Casimir bounds for Fe₆ as a 6-site fragment of the face-centred cubic lattice

Sites 1, 2, 4, 5, 6 are Fe²⁺ (s = 2); site 3 is Fe³⁺ (s = 5/2). H = Σ J Sᵢ·Sⱼ over 6 bonds (model values, cm⁻¹):
J = 6 on 1–2, 4–5, 4–6
J = −4 on 1–3, 2–3, 3–4
Bound E₀, the lowest of its 18,750 energies, by splitting H into solvable pieces.

Bounds are rounded outwards (lower ones down, upper ones up). Gaps, the slack and its shares come from the printed numbers.

If H is a sum of pieces, E₀ is at least the sum of their lowest eigenvalues. S(A) sums the spins on the sites A, so S(A)² = Σ s(s+1) + 2Σ Sᵢ·Sⱼ. Two such spins of sizes a and b, coupled to c (written a ⊗ b → c), have S(A)·S(B) = [c(c+1) − a(a+1) − b(b+1)]/2. Images are under the 4 symmetries generated by (1 2) and (5 6).

Minimizing each bond, E₀ ≥ −3×6×2×(2 + 1) − 3×4×2×(5/2) = −168. That would need S₄·S(5,6) = −2×6 = −12, below its minimum −10.

A star is a site with some of its neighbours. A linear program shares the couplings among stars:
  6 S₄·S(5,6) ≥ −6×2×(4 + 1) = −60
  6 S₁·S₂ ≥ −6×2×(2 + 1) = −36
  −4 S₁·S₃ ≥ −4×2×(5/2) = −20; likewise S₂·S₃
  −4 S₃·S₄ ≥ −4×(5/2)×2 = −20
So E₀ ≥ −60 − 36 − 2×20 − 20 = −156. Triangles such as S(1,2,3)² gain nothing.

S(A)², S(B)² and S(A)·S(B) commute, so mixed pieces are solvable too, bonded or not:
  −4 S₃·S(1,2) + 3 S(1,2)² is least at 5/2 ⊗ 1 → 7/2: −4×2.5 + 3×2 = −4
  6 S₄·S(5,6) ≥ −6×2×(4 + 1) = −60
  −4 S₃·S₄ ≥ −4×(5/2)×2 = −20
Subtract the squares' s(s+1) terms, 6×6 = 36. So E₀ ≥ −4 − 60 − 20 − 36 = −120.

Any state's mean energy bounds E₀ from above. A collinear state with 2, 3, 4 down frustrates 1–3 and gives −3×24 − 2×20 + 20 = −92. In a coupled state Sᵢ acts as gᵢS(A) (projection theorem), with g = 1 at first. Joining A to B adds the energy K times the product S(A)·S(B), where K = Σ J gᵢgⱼ over the bonds between them:
  Align S(5,6) to 4: g = 1/2.
  S₁ with S₂, 2 ⊗ 2 → 1: product (2 − 6 − 6)/2 = −5, K = 6, energy −30; g scales by 1/2 and 1/2.
  S(1,2) with S₃, 1 ⊗ 5/2 → 7/2: product (15.75 − 2 − 8.75)/2 = 2.5, K = −2×4×(1/2) = −4, energy −10; g scales by (2 + 2.5)/15.75 = 2/7 and 5/7.
  S₄ with S(5,6), 2 ⊗ 4 → 2: product (6 − 6 − 20)/2 = −10, K = 2×6×(1/2) = 6, energy −60; g scales by (6 − 10)/6 = −2/3 and 5/3.
  S(1,2,3) with S(4,5,6), 7/2 ⊗ 2 → 3/2: product (3.75 − 15.75 − 6)/2 = −9, K = −4×(−2/3)×(5/7) = 40/21, energy −120/7.
So E₀ ≤ −30 − 10 − 60 − 120/7 = −820/7, with S = 3/2.

method | certified E₀ | relative gap to −118.582
6 bonds | ≥ −168.00 | 42%
+ 10 stars | ≥ −156.00 | 32%
+ 1 triangle | ≥ −156.00 | 32%
3 pieces as above | ≥ −120.00 | 1.2%
SDP, ⟨O†O⟩ ≥ 0 for O linear in the spins (8 moments, <0.1 s) | ≥ −148.65 | 25%
SDP, O quadratic (57 moments, <0.1 s) | ≥ −118.672 | 0.076%
collinear | ≤ −92.00 | 22%
coupled | ≤ −117.14 | 1.2%
diagonalization (blocks ≤ 330, 0.1 s) | −118.583 to −118.582 | 0

Uncertified ⟨Sᵢ·Sⱼ⟩, averaged over images, in the ground state (coupled state in brackets): −5.00 (−5.00) on 1–2, 1.24 (1.25) on 1–3, 4.83 (4.29) on 3–4, −4.95 (−5.00) on 4–5. The last split's slack, −118.582 + 120 = 1.418, divides among its pieces by how far their means in that state (from unrounded correlations) exceed their minima:
piece | mean | minimum | share with images
−4 S₃·S₄ | −19.30 | −20 | 49%
6 S₄·S(5,6) | −59.377 | −60 | 44%
−4 S₃·S(1,2) + 3 S(1,2)² | −3.905 | −4 | 7%

Diagonalization finds S = 3/2 for the ground state. It puts other total spins, led by 5/2, above −116.14, so at least 2.442 cm⁻¹ higher.